Both bounds from the moments of r₁₂: a two-electron ion of nuclear charge 6 in six dimensions

In the 6D continuum, two particles around a fixed centre have, in scaled units of 36 hartrees,
H = p₁²/2 + p₂²/2 − 1/r₁ − 1/r₂ + V, with V = 1/(6r₁₂).
Bound the lowest energy E.

Final and intermediate bounds are rounded outwards (lower ones down, upper ones up), with their terms rounded in the safe direction and Δ down. Gaps come from the printed bounds.

1. The bare state. Without V the ground state is φ = exp(−0.4r₁ − 0.4r₂), at −0.16, and the next level is 48/1225 higher. That alone gives E ≥ −0.16. Convolving the two clouds gives u = r₁₂ the moments ⟨uᵏ⟩ = (5/2)ᵏΓ(3 + k/2)Γ(7 + k/2)/(720Γ(3)), so
⟨1/u⟩ = 693π/20480 ≈ 0.106305, ⟨u⟩ = 225225π/65536 ≈ 10.7966, ⟨u²⟩ = 525/4, ⟨u³⟩ ≈ 1771.32, ⟨u⁴⟩ = 26250, ⟨u⁵⟩ ≈ 423455.

2. Lower bounds. For any f(u), write ⟨f⟩φ as fφ plus a part orthogonal to φ. A state's overlap with the first is limited by its ⟨V⟩, and with the second by its excitation energy, through Cauchy–Schwarz. So E ≥ −0.16 + Δ whenever 0 < Δ < 48/1225 and ⟨f⟩²/Δ ≥ ⟨f²/V⟩ + Var f/(48/1225 − Δ).
f = 1 is Bazley's choice: ⟨1/V⟩ ≤ 64.780 allows Δ = 0.01543, so E ≥ −0.14457.
f = 1 − 0.03u: f² = 1 − 0.06u + 0.0009u², ⟨f⟩ ≥ 0.67610, ⟨f²/V⟩ ≤ 27.095 and Var f ≤ 0.01322. As 0.67610²/0.01651 ≥ 27.095 + 0.01322/(48/1225 − 0.01651), E ≥ −0.14349.
f = 1 − 0.06u + 0.0013u²: f² = 1 − 0.12u + 0.0062u² − 0.000156u³ + 0.00000169u⁴, ⟨f⟩ ≥ 0.52282, ⟨f²/V⟩ ≤ 15.897 and Var f ≤ 0.01285. As 0.52282²/0.01660 ≥ 15.897 + 0.01285/(48/1225 − 0.01660), E ≥ −0.1434.

3. Upper bounds. The trial state g(u)φ lies ⟨g′² + Vg²⟩/⟨g²⟩ above −0.16.
g = 1: E ≤ −0.16 + 0.017718 ≤ −0.14228.
g = 1 + 0.03u: g² = 1 + 0.06u + 0.0009u² and g′² = 0.0009, so E ≤ −0.16 + (0.0009 + 0.029337)/1.7659 ≤ −0.14287.
A quadratic term would gain less than 0.00003 (uncertified).

4. A local energy, for comparison. With ρ² = r₁² + r₂², ψ = φ·e^(0.0214ρ) has Hψ/ψ = −0.16 − 0.0214²/2 + 0.00856(r₁ + r₂)/ρ − 0.1177/ρ + V. Since ρ ≤ r₁ + r₂ and r₁₂ ≤ √2·ρ, E ≥ −0.16 − 0.0214²/2 + 0.00856 ≥ −0.15167.

Result: −0.1434 ≤ E ≤ −0.14287. Relative to the trial energy's rise above step 1, 0.01713, the gaps are 9.9% (constant f), 3.6% (linear f), 3.1% (quadratic f) and 51.4% (local energy).

Second case. Two particles around a fixed centre have, in scaled units of 100 hartrees,
H = p₁²/2 + p₂²/2 − 1/r₁ − 1/r₂ + V, with V = 1/(10r₁₂).

1. The bare state. Without V the ground state is φ = exp(−0.4r₁ − 0.4r₂), at −0.16, and the next level is 48/1225 higher. That alone gives E ≥ −0.16. Convolving the two clouds gives u = r₁₂ the moments ⟨uᵏ⟩ = (5/2)ᵏΓ(3 + k/2)Γ(7 + k/2)/(720Γ(3)), so
⟨1/u⟩ = 693π/20480 ≈ 0.1063049, ⟨u⟩ = 225225π/65536 ≈ 10.79659, ⟨u²⟩ = 525/4, ⟨u³⟩ ≈ 1771.315, ⟨u⁴⟩ = 26250, ⟨u⁵⟩ ≈ 423455.1.

2. Lower bounds. Now E ≥ −0.16 + Δ whenever 0 < Δ < 48/1225 and ⟨f⟩²/Δ ≥ ⟨f²/V⟩ + Var f/(48/1225 − Δ).
f = 1 is Bazley's choice: ⟨1/V⟩ ≤ 107.97 allows Δ = 0.009261, so E ≥ −0.150739.
f = 1 − 0.036u: f² = 1 − 0.072u + 0.001296u², ⟨f⟩ ≥ 0.61132, ⟨f²/V⟩ ≤ 36.423 and Var f ≤ 0.01904. As 0.61132²/0.010079 ≥ 36.423 + 0.01904/(48/1225 − 0.010079), E ≥ −0.149921.
f = 1 − 0.07u + 0.0016u²: f² = 1 − 0.14u + 0.0081u² − 0.000224u³ + 0.00000256u⁴, ⟨f⟩ ≥ 0.45423, ⟨f²/V⟩ ≤ 19.733 and Var f ≤ 0.01570. As 0.45423²/0.010176 ≥ 19.733 + 0.01570/(48/1225 − 0.010176), E ≥ −0.149824.

3. Upper bounds. The trial state g(u)φ lies ⟨g′² + Vg²⟩/⟨g²⟩ above −0.16.
g = 1: E ≤ −0.16 + 0.010631 = −0.149369.
g = 1 + 0.02u: g² = 1 + 0.04u + 0.0004u² and g′² = 0.0004, so E ≤ −0.16 + (0.0004 + 0.015063)/1.4843 ≤ −0.149582.
A quadratic term would gain less than 0.00002 (uncertified).

4. A local energy, for comparison. With ρ² = r₁² + r₂², ψ = φ·e^(0.0128ρ) has Hψ/ψ = −0.16 − 0.0128²/2 + 0.00512(r₁ + r₂)/ρ − 0.0704/ρ + V. Since ρ ≤ r₁ + r₂ and r₁₂ ≤ √2·ρ, E ≥ −0.16 − 0.0128²/2 + 0.00512 ≥ −0.154962.

Result: −0.149824 ≤ E ≤ −0.149582. Relative to the trial energy's rise above step 1, 0.010418, the gaps are 11.1% (constant f), 3.3% (linear f), 2.3% (quadratic f) and 51.6% (local energy).

Third case. Two particles around a fixed centre have, in scaled units of 400 hartrees,
H = p₁²/2 + p₂²/2 − 1/r₁ − 1/r₂ + V, with V = 1/(20r₁₂).

1. The bare state. As in the last case.

2. Lower bounds. Now E ≥ −0.16 + Δ whenever 0 < Δ < 48/1225 and ⟨f⟩²/Δ ≥ ⟨f²/V⟩ + Var f/(48/1225 − Δ).
f = 1 is Bazley's choice: ⟨1/V⟩ ≤ 215.94 allows Δ = 0.00463, so E ≥ −0.15537.
f = 1 − 0.04u: f² = 1 − 0.08u + 0.0016u², ⟨f⟩ ≥ 0.56813, ⟨f²/V⟩ ≤ 62.614 and Var f ≤ 0.02350. As 0.56813²/0.005098 ≥ 62.614 + 0.02350/(48/1225 − 0.005098), E ≥ −0.154902.
f = 1 − 0.08u + 0.002u²: f² = 1 − 0.16u + 0.0104u² − 0.00032u³ + 0.000004u⁴, ⟨f⟩ ≥ 0.39877, ⟨f²/V⟩ ≤ 30.242 and Var f ≤ 0.01671. As 0.39877²/0.005174 ≥ 30.242 + 0.01671/(48/1225 − 0.005174), E ≥ −0.154826.

3. Upper bounds. The trial state g(u)φ lies ⟨g′² + Vg²⟩/⟨g²⟩ above −0.16.
g = 1: E ≤ −0.16 + 0.0053153 ≤ −0.154684.
g = 1 + 0.008u: g² = 1 + 0.016u + 0.000064u² and g′² = 0.000064, so E ≤ −0.16 + (0.000064 + 0.0061498)/1.1811 ≤ −0.154738.
A quadratic term would gain less than 0.000008 (uncertified).

4. A local energy, for comparison. With ρ² = r₁² + r₂², ψ = φ·e^(0.00642ρ) has Hψ/ψ = −0.16 − 0.00642²/2 + 0.002568(r₁ + r₂)/ρ − 0.03531/ρ + V. Since ρ ≤ r₁ + r₂ and r₁₂ ≤ √2·ρ, E ≥ −0.16 − 0.00642²/2 + 0.002568 ≥ −0.157453.

Result: −0.154826 ≤ E ≤ −0.154738. Relative to the trial energy's rise above step 1, 0.005262, the gaps are 12.0% (constant f), 3.1% (linear f), 1.7% (quadratic f) and 51.6% (local energy).